Glauber dynamics of the three-state Potts model on the breathing kagome lattice

Every site of the breathing kagome lattice (each site has 2 up-triangle bonds and 2 down-triangle bonds) has a colour a, b or c. A configuration's weight has a factor 5/2 per up-triangle bond with equal colours, 5/4 per down-triangle bond with equal colours and 1/2 per a. At rate 1 each site is redrawn given the rest. Bound the generator's least nonzero decay rate Δ, for all large periodic systems whose sides are multiples of 6 cells.

All bounds and ranges are rounded outwards (lower limits down, upper ones up). The percentage width comes from the printed bounds.

Dobrushin's bound. A one-site difference between two coupled copies heals at rate 1. It spreads to a neighbour no faster than its influence, the total variation by which it changes that neighbour's law. So Δ ≥ 1 − Σ influence. Throughout, outside neighbours are treated as independent, even if shared or adjacent, which only adds cases. A site's law, as one neighbour (the partner) changes, with one row for each value of its odds, up to symmetry:
other neighbours | odds a:b:c without the partner | odds if the partner is a, b, c | influence (decimals rounded up)
up-triangle bond (largest only):
up-triangle a, down-triangle aa | 125:64:64 | 625:128:128, 125:160:64, 125:64:160 | 0.3513
up-triangle a, down-triangle bc | 1:1:1 | 5:2:2, 2:5:2, 2:2:5 | 1/3
up-triangle a, down-triangle ab | 25:20:16 | 125:40:32, 25:50:16, 5:4:8 | 0.3598
up-triangle b, down-triangle aa | 25:80:32 | 125:160:64, 25:200:32, 5:16:16 | 3288/9509
up-triangle b, down-triangle ac | 1:4:2 | 5:8:4, 1:10:2, 1:4:5 | 24/65
up-triangle b, down-triangle ab | 5:25:8 | 25:50:16, 10:125:16, 1:5:4 | 99/302
up-triangle b, down-triangle cc | 8:40:25 | 4:8:5, 8:100:25, 16:80:125 | 0.3899
up-triangle b, down-triangle bc | 4:25:10 | 2:5:2, 8:125:20, 4:25:25 | 325/918
down-triangle bond (largest only):
up-triangle aa, down-triangle a | 125:32:32 | 625:128:128, 125:40:32, 125:32:40 | 0.0750
up-triangle ab, down-triangle a | 25:40:16 | 125:160:64, 25:50:16, 5:8:4 | 0.0910
up-triangle ab, down-triangle c | 1:2:1 | 5:8:4, 2:5:2, 4:8:5 | 13/153
up-triangle aa, down-triangle b | 25:10:8 | 125:40:32, 50:25:16, 5:2:2 | 0.0851
up-triangle bc, down-triangle a | 1:4:4 | 5:16:16, 1:5:4, 1:4:5 | 1/10
up-triangle bc, down-triangle b | 4:25:20 | 1:5:4, 16:125:80, 4:25:25 | 0.1027
up-triangle bb, down-triangle a | 5:50:8 | 25:200:32, 10:125:16, 1:10:2 | 115/1963
up-triangle bb, down-triangle c | 2:25:5 | 1:10:2, 8:125:20, 8:100:25 | 0.0652
With the largest influences rounded up, 1 − (2·0.3899 + 2·0.1027) gives Δ ≥ 0.0148.

Pairs. Minus the generator is a sum H of projectors hₓ = 1 − (conditional average over site x), which commute unless adjacent, so H² ≥ H + Σ{h,h′} over bonds. Also {h,h′} ≥ −c(h + h′), with c the two sites' maximal correlation given the rest. The largest distinct values:
bond | their odds without each other | joint weights | c²
up-triangle | 1:4:2, 8:40:25 | [[20,40,25], [32,400,100], [16,80,125]] | 0.13769
up-triangle | 1:4:2, 8:25:40 | [[20,25,40], [32,250,160], [16,50,200]] | 0.13721
up-triangle | 8:40:25, 8:40:25 | [[64,128,80], [128,1600,400], [80,400,625]] | 0.14736
up-triangle | 8:40:25, 8:25:40 | [[32,40,64], [64,500,320], [40,125,500]] | 0.14724
down-triangle | 1:4:4, 1:4:4 | [[5,16,16], [16,80,64], [16,64,80]] | 1/100
down-triangle | 1:4:4, 4:25:20 | [[5,25,20], [16,125,80], [16,100,100]] | 0.01018
down-triangle | 4:25:20, 4:25:20 | [[16,80,64], [80,625,400], [64,400,400]] | 0.01037
down-triangle | 4:25:20, 4:20:25 | [[4,16,20], [20,125,125], [16,80,125]] | 0.01036
So c ≤ 0.3839 on up-triangle bonds and 0.1019 on down-triangle bonds. Then 1 − (2·0.3839 + 2·0.1019) gives Δ ≥ 0.0284.

Clusters. A semidefinite program shares the products in H² among the connected sets of k sites, so that each set's Σb{h,h′} + Σah is ≥ 0 for every boundary. Then Δ ≥ 1 − Σa, summed over the sets that contain a site.
k | shapes | boundary cases | Δ ≥ (each a constant) | Δ ≥ (each a depends on the neighbours) | unknowns in the latter | seconds
2 | 2 | 342 | 0.0285 | 0.139 | 108 | 0.5

Upper bound. Δ ≤ ⟨H²⟩/⟨H⟩ for any test function. Take Σεₓuₓ, with u = 0, 1, −1 on a, b, c and ε of one sign. With dₓ = hₓuₓ, the ratio is 1 + 2Σ_bonds Re(ε*ε′)⟨dd′⟩/Σ_sites |ε|²⟨d²⟩. Each average lies between its extremes over all boundary conditions of a surrounding patch:
patch | ⟨d²⟩ | ⟨dd′⟩ up-triangle | ⟨dd′⟩ down-triangle | Δ ≤
7 sites (0.04 s) | 0.537 to 0.593 | −0.199 to −0.177 | −0.0381 to −0.0339 | 0.289
10 sites (0.07 s) | 0.545 to 0.588 | −0.197 to −0.18 | −0.038 to −0.0343 | 0.272
12 sites (0.2 s) | 0.554 to 0.582 | −0.196 to −0.183 | −0.038 to −0.0346 | 0.253
Per cell, the last is 1 + (−6·0.183 − 6·0.0346)/(3·0.582). So 0.139 ≤ Δ ≤ 0.253, a width of 45% of the upper bound.